Raising a lower bound with many small moment matrices: 6 electrons in 6 orbitals of allylamine with its C2–C3 bond stretched to 3.20 Å

Allylamine (C₃H₇N, SMILES C=CCN, with its heavy atoms numbered from the left), with its C2–C3 bond stretched from 1.50 to 3.20 Å. Bond lengths in Å: C1–C2 1.32; C2–H7 1.08. We keep 6 electrons in 6 atom-centred combinations of RHF/6-31G orbitals, and freeze the other 26. They are 1 = sp(C2→H7), 2 = s(H7), 3 = sp(C2→C3), 4 = sp(C3→C2), 5 = p(C1), 6 = p(C2).

Let a_p and b_p remove an up and a down electron from orbital p, and E_pq = a_p†a_q + b_p†b_q. Then H = Σ h_pq E_pq + ½ Σ (pq|rs) (E_pq E_rs − δ_qr E_ps) is defined by these rounded integrals, with h_pq = h_qp and (pq|rs) = (qp|rs) = (rs|pq). Any others are set to zero. That can drop small repulsion integrals, apart from their mean field, which we add to h. With that and the rounding, this H is only a model of the active space. Energies are in millihartree.
h11 = −2550, h22 = −1940, h33 = −2292, h44 = −1221, h55 = −1663, h66 = −2319, h12 = −415, h13 = −112, h14 = 13, h15 = 1, h16 = −1, h23 = −48, h24 = 2, h26 = 1, h34 = −66, h35 = 1, h46 = 1, h56 = −107
(11|11) = 817, (11|22) = 497, (11|33) = 540, (11|44) = 182, (11|55) = 315, (11|66) = 616, (22|22) = 813, (22|33) = 330, (22|44) = 151, (22|55) = 229, (22|66) = 375, (33|33) = 598, (33|44) = 233, (33|55) = 283, (33|66) = 518, (44|44) = 550, (44|55) = 145, (44|66) = 186, (55|55) = 605, (55|66) = 329, (66|66) = 613
(12|12) = 13, (13|13) = 47, (15|15) = 2, (16|16) = 70, (23|23) = 8, (26|26) = 4, (34|34) = 6, (35|35) = 2, (36|36) = 52, (56|56) = 6
(11|13) = 27, (11|14) = 3, (11|23) = 2, (11|24) = −4, (11|34) = −8, (11|56) = −20, (22|12) = 21, (22|13) = 18, (22|14) = 3, (22|23) = −35, (22|24) = −8, (22|56) = −7, (33|12) = −16, (33|13) = 25, (33|14) = −3, (33|23) = 23, (33|56) = −14, (44|12) = −2, (44|13) = 2, (44|23) = 6, (44|24) = 3, (44|34) = −11, (55|12) = −6, (55|13) = −22, (55|14) = 2, (55|23) = 7, (55|24) = −4, (55|56) = −13, (66|12) = −11, (66|13) = 14, (66|23) = 12, (66|24) = −2, (66|34) = −3, (66|56) = −13
(12|13) = 4, (12|23) = −3, (13|14) = −3, (13|23) = −3, (13|56) = −4, (15|16) = −6, (15|36) = −5, (16|26) = 4, (16|35) = −5, (16|36) = 28, (26|36) = 4, (35|36) = −4

E₀ is the lowest energy of this finite-basis H for 6 electrons with total spin 0. ⟨H⟩ is linear in the moments γ_pq = ⟨E_pq⟩ and Γ(pq|rs) = ⟨E_pq E_rs⟩ − δ_qr γ_ps, the spin-free one- and two-electron reduced density matrices (RDMs). As H is real, we can take the state to be real, with γ_pq = γ_qp and Γ(pq|rs) = Γ(rs|pq) = Γ(qp|sr). Minimizing ⟨H⟩ over all values of the moments that meet a chosen set of necessary conditions is a semidefinite program, and gives a lower bound (the variational 2-RDM method, or bootstrap).

Our operators are the excitations E_pq, the triplet excitations M_pq = √6 b_p†a_q, the singlet pairs S_pq = b_q a_p + b_p a_q, the triplet pairs T_pq = √6 a_q a_p, the hole pairs S† and T†, and c_p = √2 a_p and c†. The square roots only clear fractions. Averaging a state over all directions of its spin leaves γ and Γ unchanged, so we always do so, for trial states too. Then γ and Γ determine the averages of our operators' products, through ⟨a_p†a_q⟩ = γ_pq/2, ⟨a_p†b_r†b_s a_q⟩ = [2Γ(pq|rs) + Γ(ps|rq)]/6 and ⟨a_p†a_r†a_s a_q⟩ = [Γ(pq|rs) − Γ(ps|rq)]/6, and the same with a and b exchanged.

The N-representability conditions that we impose are:
- Sum rules, two for the number of electrons and one for the total spin: Σ γ_pp = 6, Σ_r Γ(pq|rr) = 5γ_pq and Σ_r Γ(pr|rq) = −γ_pq.
- The square O†O has ⟨O†O⟩ ≥ 0 for every real combination O of the operators in a chosen basis, so that their moment matrix ⟨A†B⟩ is positive semidefinite. It has a block for each type of operator, and the constant 1 counts as type E. Complete blocks give the P (S, T), Q (S†, T†) and G (E, M) conditions.

For a cubic operator O, the three-body terms cancel in the anticommutator {O†, O} = O†O + OO†, which we take as its square. So ⟨{O†, O}⟩ ≥ 0 is one more condition on the same moments (Erdahl). Cubic operators in the basis get blocks of their own, with entries ⟨{A†, B}⟩. The blocks Ec and Ma hold the products E_pq c_r (spin 1/2) and M_pq a_r (spin 3/2), and if complete they give the T2 condition. Sc and Ta hold S_pq c_r (spin 1/2) and T_pq a_r (spin 3/2), and give T1. Not all are independent, as S_pq c_r + S_qr c_p + S_rp c_q = 0.

This H is small enough to diagonalize, so we do that first. To make a trial state, we take the main kets of the exact lowest state, and optimize and round their amplitudes. This trial state, which we don't normalize, gives an upper bound. In its kets, pq creates the singlet pair a_p†b_q† + a_q†b_p†, and pp creates a_p†b_p†.
ψ = 100|12 34 56⟩ + 91|11 34 56⟩ + 70|22 34 56⟩ + 62|11 34 55⟩ + 59|12 34 55⟩ + 58|12 34 66⟩ + 51|11 34 66⟩ + 49|12 33 56⟩ + 44|22 34 66⟩ + 41|11 33 56⟩ + 39|12 33 55⟩ + 39|22 34 55⟩ + 38|22 33 56⟩ + 37|11 33 55⟩ + 33|11 44 56⟩ + 31|12 44 56⟩ + 29|22 33 55⟩ + 26|12 33 66⟩ + 23|11 44 66⟩ + 23|12 44 66⟩ + 22|22 33 66⟩ + 21|11 33 66⟩ + 20|11 44 55⟩ − 20|24 33 56⟩ + 19|22 44 56⟩ − 17|14 33 56⟩ + 16|12 44 55⟩ + 16|22 44 66⟩ − 15|24 33 55⟩ − 14|14 33 55⟩ + 13|12 36 45⟩ + 12|11 36 45⟩ − 12|24 33 66⟩ + 10|22 36 45⟩ + 10|22 44 55⟩ − 9|14 33 66⟩ + 8|23 44 56⟩ + 7|13 44 56⟩ + 6|16 25 34⟩ + 6|23 44 66⟩ + 5|13 44 55⟩ + 5|13 44 66⟩ + 4|23 44 55⟩ − 4|34 55 66⟩ − 3|11 24 55⟩ + 3|14 55 66⟩ + 3|16 25 33⟩ + 3|24 55 66⟩ − 2|11 24 56⟩ + 2|11 25 46⟩ − 2|11 55 66⟩ − 2|12 55 66⟩ − 2|13 22 56⟩ + 2|13 24 56⟩ + 2|13 24 66⟩ + 2|16 25 44⟩ − 2|33 55 66⟩ − |11 22 56⟩ − |11 26 35⟩ − |13 22 66⟩ − |15 22 46⟩ − |16 35 44⟩ + |25 36 44⟩ + |26 33 45⟩
Its energy is U ≈ −8159.959, and its correlation energy, counted from the determinant of its most occupied natural orbitals, is 118. The orbitals hold 1.09, 0.88, 1.09, 0.93, 1.03 and 0.97 electrons, each rounded separately. By the gap we mean U minus the lower bound, and by a gain or loss a rise or fall of the lower bound. We also use E₀ to judge our progress and decide when to stop.

We start with every linear and quadratic operator in the basis. The bound is then −8167.99.

Small matrices are cheaper than large ones, so instead of enlarging that basis we now choose small sets of operators of one type, and require each set's own moment matrix to be positive semidefinite. Sets may overlap. A step can start a new set, extend one, or merge two, and its cost is the number of new entries below the diagonal. At each step we look for moves that would rule out the current minimizer, and shortlist them by cheap estimates that use ψ. We try each candidate by solving again, and keep the one that gains most for its cost. Those that we show or work through are picked afterwards: the best of each sort of move, and a random sample of the others. Choices are made before rounding, and ties or very near ties are broken arbitrarily. Gains, losses and computed bounds follow from the rounded gaps, so a very small gain or loss shows as zero. Moments, matrix entries, weights and other diagnostics are each rounded from unrounded values, so they can disagree in the last digits, or show as zero when small. Numbers are computed in floating point unless they are called proved. Proved bounds are rounded outwards, and the windows between them come from the printed numbers, as do percentages. By the minimizer we mean the optimal moments, taken near their analytic centre if they aren't unique.

Steps 1 and 2, showing only what we keep:
step | gap | choice | cost | gain
1 | 8.03 | start {S35c6, S36c5} | 1 | 0.35
2 | 7.68 | start {S13c5, S55c6} | 1 | 0.24

Step 3. The gap is 7.44. We try 19 candidates, and show 5.
The minimizer has Γ(36|63) = −0.656 (−0.635 in ψ; coefficient 52 in ⟨H⟩, counting every term with this moment) and Γ(33|66) = 1.028 (1.042 in ψ). For A = S36c5, B = S35c6 and C = S66c4,
⟨{A†, A}⟩ = 4 − 2γ33 − 2γ55 − 2γ66 + Γ(33|55) + 2Γ(33|66) + 2Γ(36|63) + Γ(55|66) = 0.423
⟨{A†, B}⟩ = −2 + γ33 + γ55 + γ66 − Γ(33|55) − Γ(33|66) − Γ(35|53) − Γ(36|63) + Γ(56|65) = 0.661, ⟨{B†, B}⟩ = 4 − 2γ33 − 2γ55 − 2γ66 + 2Γ(33|55) + Γ(33|66) + 2Γ(35|53) + Γ(55|66) = 1.03
⟨{A†, C}⟩ = 2Γ(36|54) = −0.664, ⟨{B†, C}⟩ = −2Γ(34|56) − 2Γ(36|54) = −0.85, ⟨{C†, C}⟩ = 8 − 4γ44 − 8γ66 + 4Γ(44|66) + 4Γ(66|66) = 1.29
So O = A − 0.5B + 0.2C has ⟨{O†, O}⟩ = −0.025, against 0.011 in ψ.
candidate | a violated O | ⟨{O†, O}⟩ | in ψ | cost | gain
add S66c4 to {S35c6, S36c5} | S36c5 − 0.5 S35c6 + 0.2 S66c4 | −0.025 | 0.011 | 2 | 0.39
start {M33a4, M53a6, M63a5, M64a6} | M33a4 − 0.7 M63a5 − 0.5 M53a6 + 0.4 M64a6 | −0.056 | 0.051 | 6 | 0.51
start {M43a5, M43a6, M44a6, M55a6} | M55a6 + 0.9 M43a5 − 0.5 M44a6 − 0.3 M43a6 | −0.067 | 0.043 | 6 | 0.29
start {T12a3, T15a6} | T12a3 + 0.8 T15a6 | −0.023 | 0.011 | 1 | 0.16
start {T12a4, T23a4, T45a6} | T23a4 + 0.9 T12a4 + 0.9 T45a6 | −0.052 | 0.018 | 3 | 0.28
We add S66c4 to {S35c6, S36c5}.

Step 4. The gap is 7.05. We try 18 candidates, and show 7.
The off-diagonal moments that lower the minimizer's energy most, relative to ψ, are Γ(16|63) = −0.076 (−0.054 in ψ; coefficient 56 in ⟨H⟩), Γ(16|36) = −0.018 (−0.004 in ψ; coefficient 56 in ⟨H⟩), Γ(36|36) = −0.017 (−0.004 in ψ; coefficient 52 in ⟨H⟩) and Γ(13|31) = −0.609 (−0.597 in ψ; coefficient 47 in ⟨H⟩).
The minimizer has γ55 = 1.032 (1.026 in ψ). For A = S55c6, B = S13c5 and C = S11c5,
⟨{A†, A}⟩ = 8 − 8γ55 − 4γ66 + 4Γ(55|55) + 4Γ(55|66) = 0.0037
⟨{A†, B}⟩ = −2Γ(15|36) − 2Γ(16|35) = −0.061, ⟨{B†, B}⟩ = 4 − 2γ11 − 2γ33 − 2γ55 + 2Γ(11|33) + Γ(11|55) + 2Γ(13|31) + Γ(33|55) = 0.99
⟨{A†, C}⟩ = −4Γ(15|16) = −0.097, ⟨{B†, C}⟩ = −4γ13 + 4Γ(11|13) + 2Γ(13|55) = 0.05, ⟨{C†, C}⟩ = 8 − 8γ11 − 4γ55 + 4Γ(11|11) + 4Γ(11|55) = 1.73
So O = A + 0.06B + 0.05C has ⟨{O†, O}⟩ = −0.0051, against 0.0055 in ψ.
candidate | a violated O | ⟨{O†, O}⟩ | in ψ | cost | gain
add S11c5 to {S13c5, S55c6} | S55c6 + 0.06 S13c5 + 0.05 S11c5 | −0.0051 | 0.0055 | 2 | 0.13
add S35c2 to {S13c5, S55c6} | S55c6 + 0.06 S13c5 − 0.05 S35c2 | −0.0035 | 0.0062 | 2 | 0.10
start {S55c6, S66c5} | S55c6 − 0.9 S66c5 | −0.026 | 0.0062 | 1 | 0.08
start {T12a3, T15a6} | T12a3 + 0.8 T15a6 | −0.019 | 0.011 | 1 | 0.09
start {T12a3, T15a6, T35a6} | T15a6 + T35a6 + 0.8 T12a3 | −0.050 | 0.018 | 3 | 0.23
start {T12a4, T13a4, T23a4} | T12a4 + 0.6 T23a4 − 0.4 T13a4 | −0.025 | 0.010 | 3 | 0.15
start {T12a4, T23a4} | T12a4 + 0.5 T23a4 | −0.016 | 0.0055 | 1 | 0.11
We start {T12a4, T23a4}.

The dual solution is a certificate: it writes ⟨H⟩ as the bound plus nonnegative terms, such as weighted squares. A term's slack is its value in ψ, so the slacks add up to the gap and show where the bound, or ψ, falls short. In a tight certificate, an operator's square can therefore have a large weight only if the operator nearly annihilates ψ. A certificate's split into squares isn't unique, so squares that we quote in different places can come from different splits.

Step 5. The gap is 6.94. We try 19 candidates, and show 4.
Slack in each block or other part of the certificate, leaving out any that rounds to zero: E 3.5, M 1.1, S 0.6, S† 0.7, T 0.3, T† 0.2, Sc 0.4, Ta 0.1.
candidate | a violated O | ⟨{O†, O}⟩ | in ψ | cost | gain
add T45a6 to {T12a4, T23a4} | T45a6 + 0.8 T23a4 | −0.021 | 0.011 | 2 | 0.12
start {M53a4, M63a4} | M53a4 + 0.8 M63a4 | −0.019 | 0.0088 | 1 | 0.07
start {T12a3, T15a6} | T12a3 + 0.8 T15a6 | −0.021 | 0.011 | 1 | 0.10
start {T12a6, T13a5, T23a5} | T12a6 − 0.11 T13a5 + 0.1 T23a5 | −0.0074 | 0.0064 | 3 | 0.13
We start {T12a3, T15a6}.

Step 6. The gap is 6.84. We try 18 candidates, and show 7.
The minimizer has γ55 = 1.033 (1.026 in ψ). For A = S55c6, B = S13c5 and C = S11c5,
⟨{A†, A}⟩ = 8 − 8γ55 − 4γ66 + 4Γ(55|55) + 4Γ(55|66) = 0.0044
⟨{A†, B}⟩ = −2Γ(15|36) − 2Γ(16|35) = −0.066, ⟨{B†, B}⟩ = 4 − 2γ11 − 2γ33 − 2γ55 + 2Γ(11|33) + Γ(11|55) + 2Γ(13|31) + Γ(33|55) = 0.98
⟨{A†, C}⟩ = −4Γ(15|16) = −0.096, ⟨{B†, C}⟩ = −4γ13 + 4Γ(11|13) + 2Γ(13|55) = 0.05, ⟨{C†, C}⟩ = 8 − 8γ11 − 4γ55 + 4Γ(11|11) + 4Γ(11|55) = 1.74
So O = A + 0.06B + 0.05C has ⟨{O†, O}⟩ = −0.0049, against 0.0055 in ψ.
candidate | a violated O | ⟨{O†, O}⟩ | in ψ | cost | gain
add S11c5 to {S13c5, S55c6} | S55c6 + 0.06 S13c5 + 0.05 S11c5 | −0.0049 | 0.0055 | 2 | 0.12
add S15c2 to {S13c5, S55c6} | S55c6 + 0.06 S13c5 − 0.06 S15c2 | −0.0025 | 0.0048 | 2 | 0.07
add S66c5 to {S13c5, S55c6} | S55c6 − 0.8 S66c5 | −0.016 | 0.0056 | 2 | 0.07
add T25a6 to {T12a4, T23a4} | T12a4 + 0.7 T25a6 | −0.018 | 0.012 | 2 | 0.09
start {S55c6, S66c5} | S55c6 − 0.8 S66c5 | −0.016 | 0.0056 | 1 | 0.05
start {T12a4, T25a6} | T12a4 + 0.7 T25a6 | −0.018 | 0.012 | 1 | 0.06
start {T13a4, T35a6} | T35a6 + 0.7 T13a4 | −0.018 | 0.012 | 1 | 0.06
We start {T12a4, T25a6}.

Step 7. The gap is 6.78. We try 18 candidates, and show 6.
The minimizer has γ56 = 0.895 (0.904 in ψ; coefficient −214 in ⟨H⟩) and Γ(26|62) = −0.369 (−0.396 in ψ; coefficient 4 in ⟨H⟩). For A = T12a6, B = T12a5, C = T13a5 and D = T23a5,
⟨{A†, A}⟩ = 6 − 3γ11 − 3γ22 − 3γ66 + Γ(11|22) + Γ(11|66) − Γ(12|21) − Γ(16|61) + Γ(22|66) − Γ(26|62) = 0.029
⟨{A†, B}⟩ = −3γ56 + Γ(11|56) − Γ(15|61) + Γ(22|56) − Γ(25|62) = −0.0321, ⟨{B†, B}⟩ = 6 − 3γ11 − 3γ22 − 3γ55 + Γ(11|22) + Γ(11|55) − Γ(12|21) − Γ(15|51) + Γ(22|55) − Γ(25|52) = 0.034
⟨{A†, C}⟩ = Γ(23|65) − Γ(25|63) = 0.127, ⟨{B†, C}⟩ = −3γ23 + Γ(11|23) − Γ(12|31) + Γ(23|55) − Γ(25|53) = −0.133, ⟨{C†, C}⟩ = 6 − 3γ11 − 3γ33 − 3γ55 + Γ(11|33) + Γ(11|55) − Γ(13|31) − Γ(15|51) + Γ(33|55) − Γ(35|53) = 1.35
⟨{A†, D}⟩ = −Γ(13|65) + Γ(15|63) = −0.170, ⟨{B†, D}⟩ = 3γ13 + Γ(12|23) − Γ(13|22) − Γ(13|55) + Γ(15|53) = 0.162, ⟨{C†, D}⟩ = −3γ12 + Γ(12|33) + Γ(12|55) − Γ(13|32) − Γ(15|52) = 0.18, ⟨{D†, D}⟩ = 6 − 3γ22 − 3γ33 − 3γ55 + Γ(22|33) + Γ(22|55) − Γ(23|32) − Γ(25|52) + Γ(33|55) − Γ(35|53) = 1.38
So O = A − 0.6B − 0.2C + 0.2D has ⟨{O†, O}⟩ = −0.015, against 0.0070 in ψ.
candidate | a violated O | ⟨{O†, O}⟩ | in ψ | cost | gain
add S11c5 to {S13c5, S55c6} | S55c6 + 0.07 S13c5 + 0.05 S11c5 | −0.0046 | 0.0063 | 2 | 0.11
add S25c1 to {S13c5, S55c6} | S55c6 − 0.1 S25c1 + 0.07 S13c5 | −0.0022 | 0.0077 | 2 | 0.06
start {S55c6, S66c5} | S55c6 − 0.8 S66c5 | −0.015 | 0.0056 | 1 | 0.04
start {T12a5, T12a6, T13a5, T23a5} | T12a6 − 0.6 T12a5 − 0.2 T13a5 + 0.2 T23a5 | −0.015 | 0.0070 | 6 | 0.18
start {T12a6, T13a5, T23a5} | T12a6 + 0.14 T23a5 − 0.1 T13a5 | −0.0085 | 0.0061 | 3 | 0.13
start {T14a6, T24a6, T34a5} | T34a5 − 0.14 T14a6 − 0.1 T24a6 | −0.0085 | 0.0061 | 3 | 0.13
We add S11c5 to {S13c5, S55c6}.

Step 8. The gap is 6.67. We try 20 candidates, and show 5.
candidate | a violated O | ⟨{O†, O}⟩ | in ψ | cost | gain
add S33c5 to {S11c5, S13c5, S55c6} | S55c6 + 0.1 S33c5 + 0.06 S13c5 | −0.0053 | 0.010 | 3 | 0.11
add S66c5 to {S11c5, S13c5, S55c6} | S55c6 − 0.8 S66c5 | −0.011 | 0.0056 | 3 | 0.04
start {S33c4, S44c3} | S44c3 + 0.4 S33c4 | −0.0081 | 0.0019 | 1 | 0.04
start {S33c4, S44c3, S45c6} | S44c3 + 0.4 S33c4 − 0.1 S45c6 | −0.010 | 0.0056 | 3 | 0.06
start {S44c3, S45c6, S55c3, S66c3} | S44c3 − 0.8 S55c3 − 0.6 S45c6 + 0.6 S66c3 | −0.053 | 0.053 | 6 | 0.06
We start {S33c4, S44c3}.

Step 9. The gap is 6.63. We try 19 candidates, and show 6.
Terms with most slack, taking at most one from each block: the square of E16 − 0.82 E61 + 0.71 E25 + 0.57 E36 + … with weight 27 has 1.0; the square of M33 + 0.83 M44 − 0.73 M22 + 0.56 M66 + … with weight 14 has 0.40; the square of S33† + 0.86 S11† + 0.68 S13† + 0.6 S66† + … with weight 23 has 0.31.
The minimizer has Γ(33|66) = 1.028 (1.042 in ψ) and Γ(36|63) = −0.650 (−0.635 in ψ; coefficient 52 in ⟨H⟩). For A = S36c5, B = S35c6, C = S66c4 and D = S46c5,
⟨{A†, A}⟩ = 4 − 2γ33 − 2γ55 − 2γ66 + Γ(33|55) + 2Γ(33|66) + 2Γ(36|63) + Γ(55|66) = 0.4313
⟨{A†, B}⟩ = −2 + γ33 + γ55 + γ66 − Γ(33|55) − Γ(33|66) − Γ(35|53) − Γ(36|63) + Γ(56|65) = 0.6499, ⟨{B†, B}⟩ = 4 − 2γ33 − 2γ55 − 2γ66 + 2Γ(33|55) + Γ(33|66) + 2Γ(35|53) + Γ(55|66) = 1.027
⟨{A†, C}⟩ = 2Γ(36|54) = −0.6481, ⟨{B†, C}⟩ = −2Γ(34|56) − 2Γ(36|54) = −0.850, ⟨{C†, C}⟩ = 8 − 4γ44 − 8γ66 + 4Γ(44|66) + 4Γ(66|66) = 1.306
⟨{A†, D}⟩ = −2γ34 + Γ(34|55) + 2Γ(34|66) + 2Γ(36|64) = 0.038, ⟨{B†, D}⟩ = γ34 − Γ(34|55) − Γ(34|66) − Γ(35|54) − Γ(36|64) = −0.004, ⟨{C†, D}⟩ = 2γ56 + 2Γ(45|64) − 2Γ(56|66) = 0.12, ⟨{D†, D}⟩ = 4 − 2γ44 − 2γ55 − 2γ66 + Γ(44|55) + 2Γ(44|66) + 2Γ(46|64) + Γ(55|66) = 1.01
So O = A − 0.47B + 0.2C − 0.06D has ⟨{O†, O}⟩ = −0.0040, against 0.011 in ψ.
candidate | a violated O | ⟨{O†, O}⟩ | in ψ | cost | gain
merge {S35c6, S36c5, S66c4} and {S33c4, S44c3} | S44c3 + 0.4 S33c4 − 0.3 S36c5 − 0.2 S66c4 | −0.012 | 0.016 | 6 | 0.09
add S46c5 to {S35c6, S36c5, S66c4} | S36c5 − 0.47 S35c6 + 0.2 S66c4 − 0.06 S46c5 | −0.0040 | 0.011 | 3 | 0.07
add S55c4 to {S35c6, S36c5, S66c4} | S36c5 + 0.7 S66c4 − 0.5 S55c4 − 0.4 S35c6 | −0.019 | 0.022 | 3 | 0.11
start {S44c6, S45c3, S46c3, S55c6} | S55c6 − 0.8 S45c3 − 0.7 S44c6 + 0.1 S46c3 | −0.038 | 0.030 | 6 | 0.06
start {T14a6, T24a6, T34a5} | T34a5 − 0.13 T14a6 − 0.1 T24a6 | −0.0081 | 0.0058 | 3 | 0.12
start {T14a6, T24a6, T34a5, T34a6} | T34a5 + 0.7 T34a6 − 0.2 T14a6 − 0.2 T24a6 | −0.018 | 0.0069 | 6 | 0.21
We start {T14a6, T24a6, T34a5}.

Step 10. The gap is 6.51. We try 20 candidates, and show 7.
candidate | a violated O | ⟨{O†, O}⟩ | in ψ | cost | gain
add S46c5 to {S35c6, S36c5, S66c4} | S36c5 − 0.5 S35c6 + 0.2 S66c4 − 0.06 S46c5 | −0.0031 | 0.0092 | 3 | 0.07
add S55c3 to {S35c6, S36c5, S66c4} | S36c5 − 0.5 S35c6 + 0.19 S66c4 + 0.06 S55c3 | −0.0042 | 0.0088 | 3 | 0.09
add S55c4 to {S35c6, S36c5, S66c4} | S36c5 + 0.7 S66c4 − 0.5 S55c4 − 0.4 S35c6 | −0.020 | 0.022 | 3 | 0.11
add S12c5 to {S11c5, S13c5, S55c6} | S55c6 + 0.07 S13c5 + 0.04 S12c5 | −0.0020 | 0.0066 | 3 | 0.08
add S33c5 to {S11c5, S13c5, S55c6} | S55c6 + 0.1 S33c5 + 0.06 S13c5 | −0.0043 | 0.010 | 3 | 0.09
add T24a5 to {T14a6, T24a6, T34a5} | T34a5 − 0.13 T24a5 − 0.1 T24a6 | −0.0030 | 0.0049 | 3 | 0.10
start {T12a3, T35a6} | T35a6 − 0.6 T12a3 | −0.0024 | 0.0024 | 1 | 0.04
We start {T12a3, T35a6}.

Step 11. The gap is 6.47. We try 20 candidates, and show 6.
The minimizer has Γ(36|45) = 0.028 (0.005 in ψ; coefficient 0 in ⟨H⟩) and Γ(35|36) = 0.021 (0.005 in ψ; coefficient −8 in ⟨H⟩). For A = S66c5, B = S36c4, C = S33c5 and D = S33c6,
⟨{A†, A}⟩ = 8 − 4γ55 − 8γ66 + 4Γ(55|66) + 4Γ(66|66) = 0.010
⟨{A†, B}⟩ = 2Γ(36|45) = 0.056, ⟨{B†, B}⟩ = 4 − 2γ33 − 2γ44 − 2γ66 + Γ(33|44) + 2Γ(33|66) + 2Γ(36|63) + Γ(44|66) = 0.563
⟨{A†, C}⟩ = 4Γ(36|36) = −0.060, ⟨{B†, C}⟩ = 2Γ(36|54) = −0.649, ⟨{C†, C}⟩ = 8 − 8γ33 − 4γ55 + 4Γ(33|33) + 4Γ(33|55) = 0.88
⟨{A†, D}⟩ = −4Γ(35|36) = −0.084, ⟨{B†, D}⟩ = 2γ34 − 2Γ(33|34) + 2Γ(36|64) = −0.100, ⟨{C†, D}⟩ = −4γ56 + 4Γ(33|56) = 0.372, ⟨{D†, D}⟩ = 8 − 8γ33 − 4γ66 + 4Γ(33|33) + 4Γ(33|66) = 0.63
So O = A − 0.6B − 0.5C + 0.3D has ⟨{O†, O}⟩ = −0.033, against 0.046 in ψ.
candidate | a violated O | ⟨{O†, O}⟩ | in ψ | cost | gain
merge {S35c6, S36c5, S66c4} and {S33c4, S44c3} | S44c3 + 0.4 S33c4 − 0.3 S36c5 − 0.2 S66c4 | −0.013 | 0.016 | 6 | 0.09
add S56c4 to {S35c6, S36c5, S66c4} | S36c5 − 0.5 S35c6 + 0.19 S66c4 + 0.04 S56c4 | −0.0030 | 0.0092 | 3 | 0.07
add S33c5 to {S11c5, S13c5, S55c6} | S55c6 + 0.1 S33c5 + 0.06 S13c5 | −0.0040 | 0.010 | 3 | 0.09
add T34a6 to {T14a6, T24a6, T34a5} | T34a6 + 0.8 T34a5 − 0.2 T14a6 − 0.2 T24a6 | −0.013 | 0.0065 | 3 | 0.13
start {M33a5, M34a5, M34a6, M65a6} | M65a6 − 0.8 M34a6 + 0.5 M33a5 − 0.3 M34a5 | −0.033 | 0.034 | 6 | 0.17
start {S33c5, S33c6, S36c4, S66c5} | S66c5 − 0.6 S36c4 − 0.5 S33c5 + 0.3 S33c6 | −0.033 | 0.046 | 6 | 0.06
We add T34a6 to {T14a6, T24a6, T34a5}.

Step 12. The gap is 6.34. We try 22 candidates, and show 7.
The minimizer has Γ(36|54) = −0.326 (−0.315 in ψ; coefficient 0 in ⟨H⟩) and γ66 = 0.968 (0.974 in ψ). For A = M65a6, B = M34a6, C = M33a5 and D = M34a5,
⟨{A†, A}⟩ = 3γ66 − Γ(55|66) − 2Γ(56|65) − 3Γ(66|66) = 0.043
⟨{A†, B}⟩ = −Γ(34|56) − 2Γ(36|54) = −0.097, ⟨{B†, B}⟩ = 3γ33 − 2Γ(33|44) − 2Γ(33|66) − Γ(34|43) − Γ(36|63) + Γ(44|66) − Γ(46|64) = 0.629
⟨{A†, C}⟩ = Γ(33|66) + 2Γ(36|63) = −0.259, ⟨{B†, C}⟩ = Γ(34|56) − Γ(36|54) = 1.075, ⟨{C†, C}⟩ = 3γ33 − 3Γ(33|33) − Γ(33|55) − 2Γ(35|53) = 2.13
⟨{A†, D}⟩ = Γ(34|66) + 2Γ(36|64) = 0.036, ⟨{B†, D}⟩ = −2Γ(33|56) − Γ(35|63) + Γ(44|56) − Γ(45|64) = −0.256, ⟨{C†, D}⟩ = −3Γ(33|34) + Γ(34|55) − Γ(35|54) = −0.190, ⟨{D†, D}⟩ = 3γ33 − 2Γ(33|44) − 2Γ(33|55) − Γ(34|43) − Γ(35|53) + Γ(44|55) − Γ(45|54) = 0.44
So O = A − 0.8B + 0.5C − 0.3D has ⟨{O†, O}⟩ = −0.034, against 0.034 in ψ.
candidate | a violated O | ⟨{O†, O}⟩ | in ψ | cost | gain
merge {S35c6, S36c5, S66c4} and {S33c4, S44c3} | S44c3 + 0.4 S33c4 − 0.3 S36c5 − 0.2 S66c4 | −0.012 | 0.016 | 6 | 0.09
add S25c6 to {S35c6, S36c5, S66c4} | S36c5 − 0.5 S35c6 + 0.2 S66c4 − 0.1 S25c6 | −0.0047 | 0.012 | 3 | 0.08
add S46c5 to {S35c6, S36c5, S66c4} | S36c5 − 0.5 S35c6 + 0.2 S66c4 − 0.06 S46c5 | −0.0031 | 0.0092 | 3 | 0.07
add S33c6 to {S11c5, S13c5, S55c6} | S55c6 + 0.1 S33c6 + 0.05 S13c5 + 0.03 S11c5 | −0.0030 | 0.010 | 3 | 0.07
add T24a5 to {T14a6, T24a6, T34a5, T34a6} | T34a5 − T34a6 − 0.15 T24a5 + 0.14 T14a6 | −0.010 | 0.0063 | 4 | 0.15
start {M33a5, M34a5, M34a6, M65a6} | M65a6 − 0.8 M34a6 + 0.5 M33a5 − 0.3 M34a5 | −0.034 | 0.034 | 6 | 0.19
start {S33c5, S33c6, S36c4, S44c6} | S33c5 − S33c6 + 0.8 S36c4 + 0.6 S44c6 | −0.068 | 0.10 | 6 | 0.06
We add T24a5 to {T14a6, T24a6, T34a5, T34a6}.

Step 13. The gap is 6.19. We try 22 candidates, and show 7.
candidate | a violated O | ⟨{O†, O}⟩ | in ψ | cost | gain
merge {T12a3, T15a6} and {T12a4, T25a6} | T12a4 + 0.6 T15a6 + 0.4 T25a6 | −0.011 | 0.013 | 4 | 0.06
add S46c5 to {S35c6, S36c5, S66c4} | S36c5 − 0.5 S35c6 + 0.2 S66c4 − 0.06 S46c5 | −0.0031 | 0.0092 | 3 | 0.08
add S55c4 to {S35c6, S36c5, S66c4} | S36c5 + 0.8 S66c4 − 0.6 S55c4 − 0.4 S35c6 | −0.023 | 0.024 | 3 | 0.12
add T12a4 to {T12a3, T15a6} | T12a4 + 0.5 T15a6 | −0.0052 | 0.0079 | 2 | 0.01
start {S33c5, S33c6, S44c6, S66c5} | S66c5 + 0.6 S33c6 − 0.4 S44c6 − 0.2 S33c5 | −0.031 | 0.024 | 6 | 0.09
start {S36c5, S45c6, S55c3, S66c3} | S55c3 − 0.8 S66c3 + 0.6 S45c6 + 0.3 S36c5 | −0.037 | 0.041 | 6 | 0.17
start {S36c5, S55c3, S55c4, S66c4} | S66c4 − 0.8 S55c4 + 0.6 S36c5 + 0.1 S55c3 | −0.030 | 0.028 | 6 | 0.14
We add S55c4 to {S35c6, S36c5, S66c4}.

Step 14. The gap is 6.07. We try 22 candidates, and show 9.
The minimizer has Γ(33|66) = 1.028 (1.042 in ψ) and γ55 = 1.038 (1.026 in ψ). For A = S36c5, B = S35c6, C = S66c4 and D = S56c2,
⟨{A†, A}⟩ = 4 − 2γ33 − 2γ55 − 2γ66 + Γ(33|55) + 2Γ(33|66) + 2Γ(36|63) + Γ(55|66) = 0.4370
⟨{A†, B}⟩ = −2 + γ33 + γ55 + γ66 − Γ(33|55) − Γ(33|66) − Γ(35|53) − Γ(36|63) + Γ(56|65) = 0.6553, ⟨{B†, B}⟩ = 4 − 2γ33 − 2γ55 − 2γ66 + 2Γ(33|55) + Γ(33|66) + 2Γ(35|53) + Γ(55|66) = 1.0189
⟨{A†, C}⟩ = 2Γ(36|54) = −0.6337, ⟨{B†, C}⟩ = −2Γ(34|56) − 2Γ(36|54) = −0.842, ⟨{C†, C}⟩ = 8 − 4γ44 − 8γ66 + 4Γ(44|66) + 4Γ(66|66) = 1.298
⟨{A†, D}⟩ = γ23 − Γ(23|66) + Γ(25|53) − Γ(26|63) = −0.047, ⟨{B†, D}⟩ = γ23 − Γ(23|55) − Γ(25|53) + Γ(26|63) = 0.051, ⟨{C†, D}⟩ = 2Γ(24|56) = −0.18, ⟨{D†, D}⟩ = 4 − 2γ22 − 2γ55 − 2γ66 + Γ(22|55) + Γ(22|66) + 2Γ(55|66) + 2Γ(56|65) = 2.77
So O = A − 0.5B + 0.16C + 0.04D has ⟨{O†, O}⟩ = −0.0021, against 0.011 in ψ.
candidate | a violated O | ⟨{O†, O}⟩ | in ψ | cost | gain
merge {S33c4, S44c3} and {S35c6, S36c5, S55c4, S66c4} | S44c3 − 0.6 S66c4 + 0.4 S33c4 − 0.4 S36c5 + 0.4 S55c4 − 0.003 S35c6 | −0.032 | 0.019 | 8 | 0.09
add S25c6 to {S35c6, S36c5, S55c4, S66c4} | S36c5 − 0.5 S35c6 + 0.16 S66c4 − 0.1 S25c6 | −0.0041 | 0.012 | 4 | 0.10
add S55c3 to {S35c6, S36c5, S55c4, S66c4} | S66c4 − 0.8 S55c4 + 0.55 S36c5 + 0.15 S55c3 | −0.011 | 0.026 | 4 | 0.24
add S56c2 to {S35c6, S36c5, S55c4, S66c4} | S36c5 − 0.5 S35c6 + 0.16 S66c4 + 0.04 S56c2 | −0.0021 | 0.011 | 4 | 0.08
add S56c4 to {S35c6, S36c5, S55c4, S66c4} | S36c5 + 0.8 S66c4 − 0.6 S55c4 − 0.4 S35c6 + 0.1 S56c4 | −0.014 | 0.019 | 4 | 0.17
start {M25a6, M35a6} | M35a6 − 0.6 M25a6 | −0.0064 | 0.011 | 1 | 0.01
start {M33a5, M34a6, M53a4, M63a4} | M53a4 + 0.8 M63a4 − 0.4 M34a6 + 0.2 M33a5 | −0.020 | 0.021 | 6 | 0.06
start {S13c4, S24c3, S44c3} | S44c3 + 0.1 S13c4 + 0.1 S24c3 | −0.0050 | 0.0013 | 3 | 0.07
start {S33c6, S44c6, S66c5} | S66c5 + 0.3 S33c6 − 0.2 S44c6 | −0.010 | 0.014 | 3 | 0.04
We add S55c3 to {S35c6, S36c5, S55c4, S66c4}.

Step 15. The gap is 5.83. We try 24 candidates, and show 6.
candidate | a violated O | ⟨{O†, O}⟩ | in ψ | cost | gain
merge {S33c4, S44c3} and {S35c6, S36c5, S55c3, S55c4, S66c4} | S44c3 − 0.9 S66c4 + 0.7 S55c4 − 0.6 S36c5 + 0.1 S35c6 − 0.1 S55c3 | −0.019 | 0.028 | 10 | 0.07
merge {T12a3, T15a6} and {T12a3, T35a6} | T12a3 − 0.7 T35a6 + 0.4 T15a6 | −0.0022 | 0.0048 | 1 | 0.01
add S33c5 to {S11c5, S13c5, S55c6} | S55c6 + 0.07 S33c5 + 0.06 S13c5 | −0.0024 | 0.0067 | 3 | 0.07
start {S13c4, S24c3, S44c3} | S44c3 + 0.1 S13c4 + 0.1 S24c3 | −0.0044 | 0.0013 | 3 | 0.06
start {S33c5, S33c6, S44c6, S66c5} | S66c5 + 0.5 S33c6 − 0.4 S44c6 − 0.17 S33c5 | −0.017 | 0.015 | 6 | 0.05
start {S33c5, S36c4, S55c6} | S55c6 + 0.25 S33c5 + 0.2 S36c4 | −0.0056 | 0.0092 | 3 | 0.02
We add S33c5 to {S11c5, S13c5, S55c6}.

Step 16. The gap is 5.76. We try 21 candidates, and show 6.
The minimizer has γ55 = 1.031 (1.026 in ψ). For A = S55c6, B = S11c5, C = S26c1 and D = S13c5,
⟨{A†, A}⟩ = 8 − 8γ55 − 4γ66 + 4Γ(55|55) + 4Γ(55|66) = 0.00882
⟨{A†, B}⟩ = −4Γ(15|16) = −0.0623, ⟨{B†, B}⟩ = 8 − 8γ11 − 4γ55 + 4Γ(11|11) + 4Γ(11|55) = 1.755
⟨{A†, C}⟩ = −2Γ(15|25) = 0.0205, ⟨{B†, C}⟩ = −2Γ(12|56) − 2Γ(16|52) = −0.975, ⟨{C†, C}⟩ = 4 − 2γ11 − 2γ22 − 2γ66 + Γ(11|22) + Γ(11|66) + 2Γ(22|66) + 2Γ(26|62) = 0.715
⟨{A†, D}⟩ = −2Γ(15|36) − 2Γ(16|35) = −0.0769, ⟨{B†, D}⟩ = −4γ13 + 4Γ(11|13) + 2Γ(13|55) = 0.039, ⟨{C†, D}⟩ = −Γ(23|65) − Γ(25|63) = −0.075, ⟨{D†, D}⟩ = 4 − 2γ11 − 2γ33 − 2γ55 + 2Γ(11|33) + Γ(11|55) + 2Γ(13|31) + Γ(33|55) = 0.99
So O = A + 0.1B + 0.1C + 0.08D has ⟨{O†, O}⟩ = −0.00088, against 0.0064 in ψ.
candidate | a violated O | ⟨{O†, O}⟩ | in ψ | cost | gain
merge {T12a3, T15a6} and {T12a3, T35a6} | T12a3 − 0.7 T35a6 + 0.4 T15a6 | −0.0023 | 0.0048 | 1 | 0.02
add S45c6 to {S33c4, S44c3} | S44c3 + 0.3 S33c4 − 0.1 S45c6 | −0.0057 | 0.0059 | 2 | 0.05
add S56c4 to {S33c4, S44c3} | S44c3 + 0.3 S33c4 + 0.05 S56c4 | −0.0056 | 0.0076 | 2 | 0.06
add S26c1 to {S11c5, S13c5, S33c5, S55c6} | S55c6 + 0.1 S11c5 + 0.1 S26c1 + 0.08 S13c5 | −0.00088 | 0.0064 | 4 | 0.07
add S45c3 to {S11c5, S13c5, S33c5, S55c6} | S55c6 − 0.1 S45c3 + 0.07 S13c5 | −0.0026 | 0.0095 | 4 | 0.07
start {S24c3, S33c4, S44c1, S44c3} | S44c3 + 0.5 S24c3 + 0.5 S44c1 + 0.3 S33c4 | −0.015 | 0.010 | 6 | 0.09
We add S56c4 to {S33c4, S44c3}.

Step 17, showing only what we keep:
step | gap | choice | cost | gain
17 | 5.70 | merge {T12a3, T15a6} and {T12a3, T35a6} | 1 | 0.03

We stop here to keep the program small. We end with 7 sets and 34 entries, for which the bound is −8165.63 and the gap is 5.67:
set | loss if removed
S35c6, S36c5, S55c3, S55c4, S66c4 | 1.39
S11c5, S13c5, S33c5, S55c6 | 0.47
S33c4, S44c3, S56c4 | 0.16
T12a4, T23a4 | 0.00
T12a4, T25a6 | 0.04
T14a6, T24a5, T24a6, T34a5, T34a6 | 0.50
T12a3, T15a6, T35a6 | 0.27
Merging all the sets of each type would take 121 entries and leave a gap of 5.56.

Completing every cubic block would leave a gap of 0.579.

The sum-of-squares certificate for the conditions that we chose, rounded to rational numbers and verified in exact arithmetic, proves E₀ ≥ −8165.63. These are some of its main squares:
weight | operator | slack
469 | E22 + 0.45 E11 + 0.38 E66 − 2.43 + … | 0.4
344 | E11 + 0.57 E66 + 0.51 E33 − 2.31 + … | 0.3
77 | M22 + 0.69 M55 + 0.69 M12 + 0.69 M66 + … | 0.2
53 | T34a5 − 0.12 T24a6 + 0.11 T34a6 − 0.08 T14a6 + … | 0.2
50 | T34a6 − 0.19 T14a6 − 0.11 T24a6 + 0.07 T24a5 | 0.2
20 | S36c5 + 0.51 S66c4 − 0.42 S35c6 − 0.33 S55c4 + … | 0.2
The sum E11 + E22 counts the electrons in sp(C2→H7) and s(H7) together, and that number fluctuates much less than its parts: its variance is 0.025 in ψ, against 0.40 for E22 alone.
The operator M22 + 1.1 M12 puts an electron into the bonding combination of s(H7) and sp(C2→H7), φ2 + 1.1φ1 (where φ_p is orbital p), which already holds 1.96 electrons. So its square averages to only 0.17 in ψ, against 1.7 for M22 alone.
To see why S36c5 and S35c6 go together, note that S36c5|12 34 56⟩ = S35c6|12 34 56⟩ and S36c5|12 36 45⟩ = −2 S35c6|12 34 56⟩. In ψ, |12 34 56⟩ and |12 36 45⟩ have amplitudes 100 and 13, so they cancel in S36c5 − 0.74 S35c6. Its square averages to 0.022 in ψ, against 0.47 for S36c5 alone.

With the trial state, we have proved −8165.63 ≤ E₀ ≤ −8159.95, a window of 5.68, or 4.8% of ψ's correlation energy. Our earlier diagonalization gave E₀ ≈ −8160.31, so the lower bound is off by 5.32 and the upper by 0.36.